Ground-state bootstrap of coupled anharmonic modes

On the whole of ℝ², with ħ = 1, H = ½(p_x² + p_y²) + V and
  V = x² + 0.1x⁴ + y² + 0.5x²y + 0.5x²y².
Bound the ground energy E₀ on both sides.

Bounds, including derived ones, are rounded outwards (lower ones down, upper ones up). Widths, growth factors and percentages come from the printed numbers, and keep two significant digits.

The ground state is invariant under x → −x. The partial derivatives of V are
  V_x = 0.4x³ + xy² + xy + 2x
  V_y = x²y + 0.5x² + 2y
Stationarity, ⟨[H, O]⟩ = 0, gives
  O = xp_x: ⟨p_x²⟩ = 0.4⟨x⁴⟩ + ⟨x²y²⟩ + ⟨x²y⟩ + 2⟨x²⟩
  O = yp_y: ⟨p_y²⟩ = ⟨x²y²⟩ + 0.5⟨x²y⟩ + 2⟨y²⟩
  O = p_y: ⟨x²y⟩ + 0.5⟨x²⟩ + 2⟨y⟩ = 0
So E₀ = ⟨ε⟩, with ε = 0.3x⁴ + 1.5x²y² + 1.25x²y + 2x² + 2y².

Every state has ⟨O†O⟩ ≥ 0, and the ground state also has ⟨O†[H, O]⟩ ≥ 0, as O cannot lower its energy. For O = ∂_x + W, with a polynomial W, these are ⟨P⟩ ≥ 0 and ⟨N⟩ ≥ 0, where
  P = xV_x + W² − W_x, N = ½V_xx − 2WV_x + 0.5|∇W|², and likewise in the other variables.

From below:
  O = ∂_x + 1.5x + 0.2xy: P₁ = 0.4x⁴ + 1.04x²y² + 1.6x²y + 4.25x² − 0.2y − 1.5
  O = ∂_y + 0.1 + 1.4y + 0.1x²: P₂ = 0.01x⁴ + x²y² + 0.78x²y + 0.02x² + 3.96y² + 0.28y − 1.39
  ε − 0.5P₁ − 0.5P₂ = 0.095x⁴ + 0.48x²y² + 0.06x²y − 0.135x² + 0.02y² − 0.04y + 1.445
This equals 1.394 + 0.48x²y² + vᵀGv, where the positive pivots of G's Gaussian elimination show that it is a sum of squares:
  v = (x², y, 1), G = [0.095, 0.03, −0.0675; 0.03, 0.02, −0.02; −0.0675, −0.02, 0.051], pivots ≈ 0.095, 0.011, 0.0029
Hence E₀ ≥ 1.394.

From above:
  O = ∂_x + 1.7x: N₃ = −1.36x⁴ − 3.4x²y² − 3.4x²y − 6.2x² + 0.5y² + 0.5y + 2.445
  O = ∂_y + 1.6y: N₄ = −3.2x²y² − 1.6x²y + 0.5x² − 6.4y² + 2.28
  −ε − 0.33N₃ − 0.34N₄ + 0.07V_y = 0.1488x⁴ + 0.71x²y² + 0.486x²y − 0.089x² + 0.011y² − 0.025y − 1.58205
This equals −1.63 + Σ vᵀGv:
  v = (x², y, 1), G = [0.1488, 0.027, −0.07785; 0.027, 0.011, −0.0125; −0.07785, −0.0125, 0.04795], pivots ≈ 0.15, 0.0061, 0.0068
  v = (xy, x), G = [0.71, 0.216; 0.216, 0.0667], pivots ≈ 0.71, 9.9×10⁻⁴
Hence E₀ ≤ 1.63.

Give weight 1 to x and y and weight 2 to each momentum. Both conditions, for all O up to a total weight, and stationarity, for products of two such O, form a semidefinite program in the moments. Its least and greatest ⟨H⟩ bound E₀, and its duals are checked exactly. The width between the bounds is relative to the zero-point energy, E₀ − min V ≈ 1.49.

constraints | free moments | lower | upper | width | seconds
⟨V⟩ with position moments only | 8 | −0.0001 | none | — | 0.05
weight 2, without ⟨O†[H, O]⟩ ≥ 0 | 7 | 1.419 | none | — | 0.06
weight 2 (8 operators) | 9 | 1.419 | 1.61 | 0.13 | 0.09
weight 3 (16 operators) | 19 | 1.49271 | 1.4952 | 0.0017 | 0.1
weight 4 (30 operators) | 29 | 1.49297923 | 1.4929888 | 6.4×10⁻⁶ | 0.4
weight 5 (50 operators) | 47 | 1.49297962 | 1.49297963 | 6.7×10⁻⁹ | 1

Trial states give E₀ ≤ 1.4965 (Hartree product) and E₀ ≤ 1.49297963 (44 oscillator states a variable). The bootstrap's upper bound passes the first at weight 3.

With constraints left out at weight 3, each bound's distance from the opposite end of the best interval, [1.49297962, 1.49297963], grows by the factor in brackets:

restriction | lower | upper
momenta appear in no product | 1.4915 (×5.5) | 1.585 (×41)
no O above weight 2 mixes variables | 1.442 (×190) | 1.566 (×33)
⟨O†O⟩ only without momenta | 0.82 (×2500) | 1.569 (×34)
⟨O†O⟩ only to weight 2 | 1.427 (×240) | 1.582 (×40)
no O of weight 3 acts on x | 1.419 (×270) | 1.61 (×53)

The same constraints bound other means. The further columns are uncertified.

mean of | certified at weight 3 | a loose optimum at weight 2, without ⟨O†[H, O]⟩ ≥ 0 | Hartree product state
y | [−0.0634, −0.0621] | −0.074 | −0.067
x² | [0.3097, 0.3117] | 0.3475 | 0.31
y² | [0.3343, 0.3358] | 0.36 | 0.33
x²y² | [0.0998, 0.1045] | 0.0019 | 0.10
x⁴ | [0.2847, 0.2936] | 0.1207 | 0.28
p_x² | [0.8073, 0.8102] | 0.72 | 0.81

The loose optimum has ⟨x⁴⟩/⟨x²⟩² = 1.00, as if |x| took a single value, while the true ratio is in [2.93, 3.07]. The covariance of x² and y² is in [−0.0049, 0.0010], which leaves its sign open. A Gaussian with variances 0.31 and 0.33, centred at (0, −0.07), gives E₀ ≤ 1.49681, above the best upper bound by 0.26% of the zero-point energy.